Shooting with a truncated series for a quadratic-plus-quartic potential on the line

(a) A particle on the line has H = −d²/dx² + V with V = x⁴/20 + 4x² (ħ²/2m = 1). E₀ is its lowest energy. Enclose E₀ with a few terms of a Taylor series.
(b) As in (a), with V = 2x⁴ + 4x².

Bounds are rounded outwards (lower ones down, upper ones up). Gaps and percentages come from the rounded numbers as printed.

(a) The ground state has no node, so work among even states. By symmetry all formulas are written for x > 0.

Solve (H − E)Pφ = 0 by a series P = Σcₙxⁿ with c₀ = 1, and cut it off, leaving (H − E)Pφ = Rφ. If P > 0 and R ≥ 0, Barta's inequality gives E₀ ≥ E. If R ≤ 0 up to a first zero of P, then Pφ cut off there is a trial state, and E₀ ≤ E.

With E = 2 and φ = e^(−x²), n(n − 1)cₙ = (4n − 8)cₙ₋₂ + (1/20)cₙ₋₆. So c₂ = 0/2 = 0 and c₄ = 0/12 = 0. Stopping there,
  P = 1 > 0
  R = x⁴/20 ≥ 0
so E₀ ≥ 2.

With E = 21/10 and φ = e^(−3x²/4), n(n − 1)cₙ = (3n − 33/5)cₙ₋₂ + (7/4)cₙ₋₄ + (1/20)cₙ₋₆. So c₂ = (−3/5)/2 = −3/10 and c₄ = (−81/50 + 7/4)/12 = 13/1200. Stopping there,
  P(3) = 1 − 27/10 + 351/400 < 0
  −R = −13x⁸/24000 − 19x⁶/4800 + 703x⁴/2000 = x⁴(9 − x²)(13x²/24000 + 53/6000) + 34x⁴/125 ≥ 0 up to x = 3
so E₀ ≤ 21/10 = 2.1.

So 2.000 ≤ E₀ ≤ 2.100, a gap of 5.0% of the zero-point energy. Numerically (uncertified) E₀ ≈ 2.0093. On the same scale the lower bound misses it by 0.46%, and the upper by 4.5%.

(b) With E = 11/5 and φ = e^(−3x²/2), n(n − 1)cₙ = (6n − 56/5)cₙ₋₂ − 5cₙ₋₄ + 2cₙ₋₆. So c₂ = (4/5)/2 = 2/5 and c₄ = (128/25 − 5)/12 = 1/100. Stopping there,
  P = x⁴/100 + 2x²/5 + 1 > 0
  R = x⁸/50 + 3x⁶/4 + 31x⁴/125 ≥ 0
so E₀ ≥ 11/5 = 2.2.

With E = 7/3 and φ = e^(−5x²/4), n(n − 1)cₙ = (5n − 59/6)cₙ₋₂ − (9/4)cₙ₋₄ + 2cₙ₋₆. So c₂ = (1/6)/2 = 1/12 and c₄ = (61/72 − 9/4)/12 = −101/864. Stopping there,
  P(2) = 1 + 1/3 − 101/54 < 0
  −R = 101x⁸/432 − 55x⁶/128 + 2825x⁴/5184 = (101/432)x⁴(x² − 1)² + 131x⁶/3456 + 1613x⁴/5184 ≥ 0 up to x = 2
so E₀ ≤ 7/3 < 2.334.

So 2.200 ≤ E₀ ≤ 2.334, a gap of 5.9% of the zero-point energy. Numerically (uncertified) E₀ ≈ 2.2838. On the same scale the lower bound misses it by 3.7%, and the upper by 2.2%.